Low levels of a donor with a Gaussian central cell, bounded by tangent power laws

In the continuum in three dimensions, H = −½∇² + V(r) in atomic units, with V(r) = −1/r − 0.5e^(−4r²). A level (n,ℓ) has n radial nodes and angular momentum ℓ. Bound (0,0), (0,1), (0,2), (1,1), (0,3), (2,0), (2,1), (1,3) and (3,0), with errors relative to each level's binding energy.

Bounds are rounded outwards (lower ones down, upper ones up). Errors and gaps come from the printed numbers.

Here V′ = 1/r² + 4r e^(−4r²) is positive, and V″ = (4 − 32r²)e^(−4r²) − 2/r³. If V is a convex function of h(r), each tangent c + a h lies below V and bounds every level from below, by min–max. Concavity gives upper bounds. Any contact radius t is valid. The tables round the best t, and give the tangent's a and c, the level in the potential a h, and the bound that results. Errors are measured from the middle of the node count's intervals, in the last table.

For h = r², rV″ − V′ = −3/r² − 32r³e^(−4r²) is negative, so V is concave in h. Then a = 0.5/t³ + 2e^(−4t²) and c = (−0.5 − 2t²)e^(−4t²) − 1.5/t. The oscillator gives E ≤ c + M√(0.5a), with M = 4n + 2ℓ + 3. This is best where t³V′ = t + 4t⁴e^(−4t²) equals 0.25M².
level | M | t | a | c | level of a h | upper | error
(0,0) | 3 | 2.2 | 0.04696 | −0.6818 | 0.4597 | −0.222 | 59%
(0,1) | 5 | 6.2 | 0.00209795 | −0.241935 | 0.161939 | −0.079 | 37%
(0,2) | 7 | 12.2 | 0.0002754 | −0.12295 | 0.08214 | −0.0408 | 27%
(1,1) | 9 | 20 | 0.00006250 | −0.07500 | 0.05031 | −0.0246 | 56%
(0,3) | 9 | 20 | 0.00006250 | −0.07500 | 0.05031 | −0.0246 | 21%
(2,0) | 11 | 30 | 0.00001852 | −0.05000 | 0.03347 | −0.0165 | 71%
(2,1) | 13 | 42 | 6.749×10⁻⁶ | −0.03571 | 0.02388 | −0.0118 | 62%
(1,3) | 13 | 42 | 6.749×10⁻⁶ | −0.03571 | 0.02388 | −0.0118 | 41%
(3,0) | 15 | 56 | 2.847×10⁻⁶ | −0.02679 | 0.01790 | −0.0088 | 72%

For h = −1/r^(3/2), rV″ + 5V′/2 = 0.5/r² + (14r − 32r³)e^(−4r²) is positive, so V is convex in h. Then a = 2√t (1 + 4t³e^(−4t²))/3 and c = (16t² − 3)e^(−4t²)/6 − 1/(3t). By scaling, E ≥ c + 0.5ε(2a)⁴, where ε is a node-count bound for −∇² − 1/r^(3/2).
level | ε | t | a | c | level of a h | lower | error
(0,0) | −0.29863 | 0.59 | 0.6166 | −0.4586 | −0.3453 | −0.804 | 48%
(0,1) | −0.0026538 | 3.4 | 1.2293 | −0.0980 | −0.0485 | −0.147 | 17%
(0,2) | −0.00019705 | 8.1 | 1.8974 | −0.04115 | −0.02043 | −0.0616 | 11%
(1,1) | −0.00043492 | 6.2 | 1.660 | −0.05376 | −0.02642 | −0.0802 | 44%
(0,3) | −0.000032362 | 14.8 | 2.5647 | −0.02252 | −0.01120 | −0.0338 | 8.2%
(2,0) | −0.0014003 | 4.2 | 1.36626 | −0.07937 | −0.03903 | −0.1184 | 108%
(2,1) | −0.00011355 | 9.8 | 2.087 | −0.03401 | −0.01723 | −0.0513 | 64%
(1,3) | −0.000012278 | 20 | 2.981 | −0.01667 | −0.00776 | −0.0245 | 23%
(3,0) | −0.00030303 | 7 | 1.7638 | −0.04762 | −0.02346 | −0.0711 | 123%

For h = −1/√r, rV″ + 3V′/2 = (10r − 32r³)e^(−4r²) − 0.5/r² is negative, so V is concave in h. Then a = 2/√t + 8t^(5/2) e^(−4t²) and c = 1/t + (8t² − 0.5)e^(−4t²). By scaling, E ≤ c + 0.5ε(2a)^(4/3), where ε is a node-count bound for −∇² − 1/√r.
level | ε | t | a | c | level of a h | upper | error
(0,0) | −0.43804 | 1.23 | 1.8349 | 0.8403 | −1.2398 | −0.399 | 27%
(0,1) | −0.28661 | 4.5 | 0.9428 | 0.2222 | −0.3338 | −0.111 | 11%
(0,2) | −0.2215 | 9.7 | 0.64216 | 0.10309 | −0.15461 | −0.0515 | 7.3%
(1,1) | −0.2098 | 11.4 | 0.59235 | 0.08772 | −0.13150 | −0.0437 | 21%
(0,3) | −0.184 | 16.9 | 0.4865 | 0.05917 | −0.08870 | −0.0295 | 5.6%
(2,0) | −0.19755 | 13.7 | 0.54034 | 0.07299 | −0.10954 | −0.0365 | 36%
(2,1) | −0.16941 | 22 | 0.4264 | 0.04545 | −0.06850 | −0.0230 | 26%
(1,3) | −0.15423 | 29 | 0.37139 | 0.03448 | −0.05187 | −0.0173 | 14%
(3,0) | −0.1617 | 25 | 0.4000 | 0.04000 | −0.06004 | −0.0200 | 37%

A validated node count gives the true levels. They are shown with the gap between the best bounds above, the uncertified mean radius, and the local power 1 + rV″/V′ there:
level | E between | envelope gap | ⟨r⟩ | power
(0,0) | −0.5437 and −0.5436 | 74% | 1.39 | −1.06
(0,1) | −0.1253 and −0.1252 | 29% | 4.99 | −1.00
(0,2) | −0.055556 and −0.055555 | 18% | 10.5 | −1.00
(1,1) | −0.055631 and −0.055630 | 66% | 12.5 | −1.00
(0,3) | −0.031251 and −0.031249 | 14% | 18.0 | −1.00
(2,0) | −0.05694 and −0.05693 | 144% | 13.2 | −1.00
(2,1) | −0.031283 and −0.031282 | 90% | 23.0 | −1.00
(1,3) | −0.02001 and −0.01999 | 36% | 31.5 | −1.00
(3,0) | −0.03183 and −0.03182 | 161% | 23.6 | −1.00

Of the eight steps between these levels in order of energy, the envelopes prove (0,0) < (0,1) and (0,3) < (1,3). Concavity in r² itself (Baumgartner–Grosse–Martin) puts (1,1) below (0,3) and (2,1) below (1,3), in fact by 0.024 and 0.011.